Temple and Lehmann bounds for the Cornell potential for charmonium in the s wave

In the continuum in three dimensions, H = −0.625∇² + V(r), in GeV and GeV⁻¹, for two quarks of mass 1.6, with V(r) = −0.25/r + 0.2r. Bound the lowest level E with ℓ = 0, using N-term polynomials in r times r e^(−0.7r) or in r² times r e^(−0.15r²) as reduced radial functions. Errors are relative to the kinetic energy.

Bounds are rounded outwards (lower ones down, upper ones up), and Temple's parameter ρ is rounded down. Errors and the gap come from the printed numbers.

Temple's bound, E ≥ ⟨H⟩ − σ²/(ρ − ⟨H⟩) with σ² = ⟨H²⟩ − ⟨H⟩², follows from (H − E)(H − ρ) ≥ 0. It needs a ρ above ⟨H⟩ and no higher than the rest of this sector's spectrum. Interval arithmetic shows V ≥ 1.4607 − 0.00466511875/sinh²(0.23r) − 1.54310953125 sech²(0.23r). That Pöschl–Teller potential, a constant plus 0.625[α²s(s − 1)/sinh²(αr) − α²b(b + 1) sech²(αr)] with α = 0.23, s = 0.83 and b = 6.35, adds 0.625[−α²(b − s − 2n)²] to that constant for n nodes. It therefore has its second level at 1.4607 + 0.625[−(0.23·3.52)²] ≈ 1.0510, so take ρ = 1.05. For reference, node counting gives 0.53089386 < E < 0.53089387, with a kinetic energy near 0.286. The tables give the N-term Ritz upper bound, that state's variance and Temple bound, and Lehmann's lower bound. Brackets give errors from the middle of the node count's interval.

For u = r e^(−0.7r), Hu/u = 0.625/r − 0.30625 + 0.2r. ⟨1/r⟩ = 0.7 and ⟨r⟩ = 15/7 ≈ 2.142857, so ⟨H⟩ ≈ 0.559821. The square is 0.390625/r² − 0.3828125/r + 0.3437890625 − 0.1225r + 0.04r², so ⟨H²⟩ ≈ 0.38281 − 0.26797 + 0.34379 − 0.26250 + 0.24490 ≈ 0.44103 and σ² ≈ 0.12763. Temple subtracts 0.12763/0.49018 ≈ 0.2604.
With u normalized and ru added, the matrices of 1, H and H² are S ≈ [[1, 2.14286], [2.14286, 6.12245]], H ≈ [[0.559821, 1.19324], [1.19324, 4.46246]] and G ≈ [[0.441031, 0.494139], [0.494139, 4.19925]]. From the unrounded entries, Ritz's equation is λ² − 1.81369λ + 0.701916 ≈ 0. Lehmann's bound, the best Temple bound in the span, is the root below ρ of det(G − ρH − λ(H − ρS)), here λ² − 7.03721λ + 3.29635 ≈ 0.
N | Ritz | its σ² | its Temple bound | Lehmann
1 | 0.560 (10%) | 0.1276 | 0.299 (81%) | 0.299 (81%)
2 | 0.560 (10%) | 0.1224 | 0.310 (77%) | 0.504 (9.4%)
3 | 0.5367 (2.0%) | 0.0116 | 0.514 (5.9%) | 0.5280 (1.0%)
4 | 0.53141 (0.18%) | 0.00538 | 0.5210 (3.5%) | 0.5288 (0.73%)
6 | 0.53109 (0.069%) | 0.00159 | 0.5280 (1.0%) | 0.53044 (0.16%)
8 | 0.5308984 (0.0016%) | 0.000131 | 0.53064 (0.089%) | 0.530847 (0.016%)
At N = 8 (60 ms), the Ritz state's innermost 1% of probability carries 86% of σ², and its outermost 1% carries 2%. The node count's ρ = 1.092 would take Lehmann's bound to 0.530882 (0.0041%).

For u = r e^(−0.15r²), Hu/u = −0.25/r + 0.5625 + 0.2r − 0.05625r². ⟨1/r⟩ = √30/(5√π) ≈ 0.618039, ⟨r⟩ = 2√30/(3√π) ≈ 2.06013 and ⟨r²⟩ = 5, so ⟨H⟩ ≈ 0.538766. The square is 0.0625/r² − 0.28125/r + 0.21640625 + 0.253125r − 0.02328125r² − 0.0225r³ + 0.0031640625r⁴, so ⟨H²⟩ ≈ 0.0375000 − 0.1738234 + 0.2164063 + 0.5214702 − 0.1164063 − 0.3090194 + 0.1318359 ≈ 0.307963 and σ² ≈ 0.017694. Temple subtracts 0.017694/0.51123 ≈ 0.03461.
Adding r²u gives S ≈ [[1, 5], [5, 41.6667]], H ≈ [[0.538766, 2.70056], [2.70056, 32.6286]] and G ≈ [[0.307963, 1.52447], [1.52447, 30.0965]]. From the unrounded entries, Ritz's equation is λ² − 1.68430λ + 0.617170 ≈ 0. Lehmann's is λ² − 2.07641λ + 0.793477 ≈ 0.
N | Ritz | its σ² | its Temple bound | Lehmann
1 | 0.5388 (2.8%) | 0.0177 | 0.504 (9.4%) | 0.504 (9.4%)
2 | 0.5388 (2.8%) | 0.0177 | 0.504 (9.4%) | 0.504 (9.4%)
3 | 0.5332 (0.81%) | 0.0117 | 0.510 (7.3%) | 0.516 (5.2%)
4 | 0.5326 (0.60%) | 0.0107 | 0.511 (7.0%) | 0.516 (5.2%)
6 | 0.53171 (0.29%) | 0.00856 | 0.515 (5.6%) | 0.519 (4.2%)
8 | 0.53140 (0.18%) | 0.00738 | 0.517 (4.9%) | 0.520 (3.8%)
At N = 8 (90 ms), the Ritz state's innermost 1% of probability carries 81% of σ², and its outermost 1% carries 2%.

With ρ = 1.05, the tables give at best 0.530847 ≤ E ≤ 0.5308984, a gap of 0.018%.